Contact forces on a line: energy bounds for AAAABBB with masses 1 : 1

Particles on a continuous line, at zero total momentum, have H = Σpᵢ²/2mᵢ − Σgᵢⱼ δ(xᵢ − xⱼ), with ħ = 1, masses m_A = 1 and m_B = 1, and couplings g_AA = −1, g_AB = 3 and g_BB = −1. Like particles are bosons. Bound the bottom E of the spectrum of AAAABBB, and test its stability.

Bounds given as decimals are rounded outwards (lower ones down, upper ones up), and decimal values of ε down. Percentages come from the printed numbers.

Pairs. If the kinetic energy is shared out as Σaᵢⱼpᵢⱼ², with pᵢⱼ conjugate to xᵢ − xⱼ, each attractive pair contributes at least −g²/4a. With μ the reduced mass, the naive a = 1/(12μ) drops the pairs' overall motion, and Hall and Post's a = (mᵢ + mⱼ)/(2μΣm) does not. Their optimized version also mixes spectators' momenta into each pᵢⱼ (particles are numbered alphabetically). Percentages are gaps to the best upper bound, relative to its size.
The attractive pairs AB get a = 1/6 and E ≥ 12 × (−27/2) = −162 (457%), or a = 2/7 and E ≥ 12 × (−63/8) = −189/2 (225%). With p₁₅ = (p₁ − p₅)/2 − (6/71)(p₂ + p₃ + p₄) + (1/142)(p₆ + p₇), the shares can be a = 0.48617, rounded down, and E ≥ −55.54 (91%).

Orderings. Cut space into the orderings of the particles, and split each contact's g into shares y and y′ for the two orderings that meet there. In one ordering, give the particles numbers u that step up by y from left to right. Completing the squares |∂ᵢΨ + 2mᵢuᵢΨ|², with Σmu shifted to 0, absorbs those shares and leaves the energy ε = −2[Σmu² − (Σmu)²/Σm], so E ≥ min ε. One choice is y = g/2. Another is Barta's, 2mᵢuᵢ = −∂ᵢ ln ψ for ψ = exp(−Σκᵢⱼ|xᵢ − xⱼ|) with κ = μg, and then ε is ψ's local energy. Mirror images are counted together.
Here κ = −1/2 (AA), 3/2 (AB) and −1/2 (BB).
ordering | ε for y = g/2 | 2mu from ψ | its ε
AAAABBB | −26/7 | −3, −4, −5, −6, 7, 6, 5 | −98
AAABABB | −262/7 | −3, −4, −5, 4, −3, 6, 5 | −68
AAABBAB | −22 | −3, −4, −5, 4, 3, 0, 5 | −50
AAABBBA | −38/7 | −3, −4, −5, 4, 3, 2, 3 | −44
AABAABB | −194/7 | −3, −4, 1, −2, −3, 6, 5 | −50
AABABAB | −678/7 | −3, −4, 1, −2, 3, 0, 5 | −32
AABABBA | −370/7 | −3, −4, 1, −2, 3, 2, 3 | −26
AABBAAB | −122/7 | −3, −4, 1, 0, 1, 0, 5 | −26
AABBABA | −334/7 | −3, −4, 1, 0, 1, 2, 3 | −20
AABBBAA | −6 | −3, −4, 1, 0, −1, 4, 3 | −26
ABAAABB | −118/7 | −3, −2, −1, −2, −3, 6, 5 | −44
ABAABAB | −474/7 | −3, −2, −1, −2, 3, 0, 5 | −26
ABAABBA | −230/7 | −3, −2, −1, −2, 3, 2, 3 | −20
ABABAAB | −542/7 | −3, −2, −1, 0, 1, 0, 5 | −20
ABABABA | −126 | −3, −2, −1, 0, 1, 2, 3 | −14
ABBAAAB | −82/7 | −3, −2, −3, 2, 1, 0, 5 | −26
BAAAABB | −34/7 | −5, 0, −1, −2, −3, 6, 5 | −50
BAAABAB | −262/7 | −5, 0, −1, −2, 3, 0, 5 | −32
BAABAAB | −38 | −5, 0, −1, 0, 1, 0, 5 | −26
Halving is limited by ABABABA, where u = (0, 3/2, 3, 9/2, 6, 15/2, 9) and E ≥ −2[819/4 − (63/2)²/7] = −126 (333%). Barta's choice is limited by AAAABBB, and gives E ≥ −98 (237%).

Best shares. Maximizing min ε, with y + y′ ≥ g at each contact, is a convex problem, whose solution is rounded here. The last column compares its multipliers with the orderings' probabilities in the best one-term trial state, each rounded so that they add up to 1.
ordering | y | ε | probability
AAAABBB | −0.5, −0.5, −0.5, 4.05, −0.5, −0.5 | −30.38 | 0.032 / 0.012
AAABABB | −0.5, −0.5, 2.66, −1.05, 2.54, −0.5 | −30.32 | 0.042 / 0.022
AAABBAB | −0.5, −0.5, 3.1, −0.5, 0.46, 1.24 | −30.38 | 0.052 / 0.036
AAABBBA | −0.5, −0.5, 3.44, −0.5, −0.5, 1.76 | −30.41 | 0.054 / 0.047
AABAABB | −0.5, 1.47, 0.34, −0.5, 2.95, −0.5 | −30.28 | 0.050 / 0.034
AABABAB | −0.5, 1.75, −0.1, 1.38, 0.05, 1.49 | −30.44 | 0.062 / 0.056
AABABBA | −0.5, 1.99, −0.44, 1.87, −0.5, 1.51 | −30.26 | 0.066 / 0.073
AABBAAB | −0.5, 2.13, −0.5, 1.62, −0.5, 1.85 | −30.37 | 0.064 / 0.067
AABBABA | −0.5, 2.38, −0.5, 1.13, 0.35, 1.15 | −30.39 | 0.070 / 0.086
AABBBAA | −0.5, 2.65, −0.5, −0.5, 2.65, −0.5 | −30.38 | 0.031 / 0.034
ABAAABB | 0.43, 1.53, −0.5, −0.5, 3.23, −0.5 | −30.50 | 0.051 / 0.043
ABAABAB | 0.58, 1.25, −0.5, 1.8, −0.23, 1.67 | −30.34 | 0.064 / 0.071
ABAABBA | 0.75, 1.01, −0.5, 2.29, −0.5, 1.33 | −30.52 | 0.071 / 0.092
ABABAAB | 0.8, 0.87, 0.38, 1.2, −0.5, 2.03 | −30.33 | 0.068 / 0.083
ABABABA | 0.97, 0.62, 0.71, 0.71, 0.62, 0.97 | −30.26 | 0.038 / 0.054
ABBAAAB | 1.17, −0.5, 2.62, −0.5, −0.5, 2.25 | −30.41 | 0.062 / 0.071
BAAAABB | 2.57, −0.5, −0.5, −0.5, 3.43, −0.5 | −30.36 | 0.041 / 0.033
BAAABAB | 2.42, −0.5, −0.5, 2.12, −0.43, 1.83 | −30.33 | 0.053 / 0.054
BAABAAB | 2.2, −0.5, 0.88, 0.88, −0.5, 2.2 | −30.31 | 0.029 / 0.032
So E ≥ −30.52, and with six decimals in y, E ≥ −30.37 (4.5%, 0.2 s).

Upper bounds. The state exp(−Σ c × gap between neighbours) is continuous if each rate c depends only on the two groups that the gap separates, and an ordering then has weight Π1/c, as does its mirror image.
Barta's ψ has c = 3 (A|AAABBB), 5 (B|AAAABB), 7 (AA|AABBB), 5 (AB|AAABB), 11 (BB|AAAAB), 12 (AAA|ABBB), 6 (AAB|AABB), 8 (ABB|AAAB) and 18 (BBB|AAAA), and the weighted mean of its ε gives E ≤ −27.45. Rates (3.7, 4.8, 7.4, 5.9, 9.8, 11, 7.1, 8.4, 15) give −28.80, and a sum of six such terms gives −29.07 (7.9 s).

Result. The same method bounds the fragments, whose energies are the break-up thresholds. For the whole cluster, −30.37 ≤ E ≤ −29.07. The thresholds obey E(AAABBB) ≥ −22.11, E(AAAABB) ≥ −17.79, E(AAABB) + E(AB) ≥ −15.91 and E(AABBB) + E(AA) ≥ −13.66, and the rest are no lower than the last, so AAAABBB is stable by at least 6.9.